The vorticity at which a superconducting ring nucleates in a non-uniform field

The linearized Ginzburg–Landau operator H = (−i∇ − A)² acts on the continuum ring 1/2 < r < 1, with ψ = 0 at r = 1/2 and ∂ψ/∂r = −½ψ at r = 1. The field is B = 6 − 16r², in the hole too, so A_φ = 3r − 4r³. Which angular factor e^(imφ) has the lowest level E, and what is E?

Bounds are rounded outwards (lower ones down, upper ones up). Gaps come from the printed numbers.

The enclosed flux is Φ = 3r² − 4r⁴ quanta, and sector m has the potential (m − Φ)²/r². Since −1 ≤ Φ ≤ 0.5625, any m < −1 or m > 1 has a higher potential everywhere than the nearer of those two, and can't be lowest. Put r = 1/2 + ½x and call the radial function f(x). For f > 0 obeying the boundary conditions, a sector's lowest level lies within the range of Hf/f (Barta). When its numerator and denominator are expanded in x^j(1 − x)^(n − j), with n the larger degree, Hf/f is a weighted mean of the ratios of their coefficients. Numerical solutions suggest separating the sectors at 10.6.

m = 0: Hf = [−(16 + 16x)f″ − 16f′ + (4 + 4x − 12x² − 16x³ + 5x⁴ + 15x⁵ + 7x⁶ + x⁷)f]/(4 + 4x), with f′(1) = −(1/4)f(1).
  f = x(18 − 9x − 3x³ + 2x⁴), f′ = 18 − 18x − 12x³ + 10x⁴,
  Hf/f = (648 + 612x − 124x² − 992x³ + 230x⁴ + 269x⁵ + 15x⁶ − 92x⁷ − 44x⁸ + 9x⁹ + 11x¹⁰ + 2x¹¹)/(72 + 36x − 36x² − 12x³ − 4x⁴ + 8x⁵).
The ratios are 648/72 ≈ 9.00, 7740/828 ≈ 9.35, 41636/4284 ≈ 9.72, 132352/13164 ≈ 10.05, 275110/26684 ≈ 10.31, 391583/37444 ≈ 10.46, 388883/37092 ≈ 10.48, 269364/25924 ≈ 10.39, 127560/12524 ≈ 10.19, 39280/3984 ≈ 9.86, 7024/752 ≈ 9.34, 544/64 ≈ 8.50, all below 10.6.

m = −1: Hf = [−(16 + 32x + 16x²)f″ − (16 + 16x)f′ + (36 + 24x − 32x² − 60x³ − 19x⁴ + 20x⁵ + 22x⁶ + 8x⁷ + x⁸)f]/(4 + 8x + 4x²).
  f = x(8 − 4x + 2x² − 3x³ + x⁴), f′ = 8 − 8x + 6x² − 12x³ + 5x⁴,
  Hf/f = (352 + 400x + 456x² − 364x³ − 412x⁴ + 236x⁵ + 206x⁶ + 13x⁷ − 59x⁸ − 34x⁹ + 5x¹¹ + x¹²)/(32 + 48x + 8x² − 12x³ − 12x⁴ − 4x⁵ + 4x⁶).
The ratios are 352/32 ≈ 11.000, 4624/432 ≈ 10.704, 28088/2648 ≈ 10.607, 103636/9748 ≈ 10.632, 257072/24000 ≈ 10.711, 449340/41612 ≈ 10.798, 565554/52056 ≈ 10.864, 515765/47292 ≈ 10.906, 338652/30928 ≈ 10.950, 156752/14180 ≈ 11.054, 48832/4320 ≈ 11.304, 9232/784 ≈ 11.776, 800/64 ≈ 12.500, all above 10.6.

m = 1: Hf = [−(16 + 32x + 16x²)f″ − (16 + 16x)f′ + (4 − 8x + 16x² + 4x³ − 3x⁴ + 20x⁵ + 22x⁶ + 8x⁷ + x⁸)f]/(4 + 8x + 4x²).
  f = x(28 − 14x − 5x² + 3x³), f′ = 28 − 28x − 15x² + 12x³,
  Hf/f = (1488 + 1240x − 84x² − 828x³ − 244x⁴ + 630x⁵ + 363x⁶ − 193x⁷ − 134x⁸ + 12x⁹ + 19x¹⁰ + 3x¹¹)/(112 + 168x − 20x² − 84x³ + 4x⁴ + 12x⁵).
The ratios are 1488/112 ≈ 13.29, 17608/1400 ≈ 12.58, 94156/7820 ≈ 12.04, 299736/25776 ≈ 11.63, 629948/55732 ≈ 11.30, 916538/83032 ≈ 11.04, 942003/87012 ≈ 10.83, 685428/64160 ≈ 10.68, 347680/32636 ≈ 10.65, 117840/10912 ≈ 10.80, 24144/2160 ≈ 11.18, 2272/192 ≈ 11.83, all above 10.6.

So the ground state has m = 0. Polynomials fitted to flatten Hf/f about the numerical energies, checked exactly, for it and for m = 1, which lies about 1.32 higher:
degree | E ≥ | E ≤ | m = 1 level ≥ | ≤ | E's gap/splitting | seconds
3 | 8.9 | 12.2 | 8.9 | 15.2 | 2.5 | 0.009
4 | 9.2 | 11.4 | 10.5 | 12.7 | 1.7 | 0.01
6 | 9.787 | 9.820 | 11.06 | 11.19 | 0.025 | 0.02
8 | 9.80268 | 9.80295 | 11.1218 | 11.1269 | 2.0e-4 | 0.03
11 | 9.8028071 | 9.8028114 | 11.124283 | 11.124331 | 3.3e-6 | 0.04

The candidate sectors' lowest levels are about 11.336 (m = −1), 9.803 (m = 0) and 11.124 (m = 1).

The lowest sector as B is scaled:
factor | m | lower | upper
0.3 | 0 | 9.5333 | 9.5334
0.55 | 0 | 9.5963 | 9.5964
0.85 | 0 | 9.7206 | 9.7207
1 | 0 | 9.8028 | 9.8029
1.1 | 0 | 9.8649 | 9.8650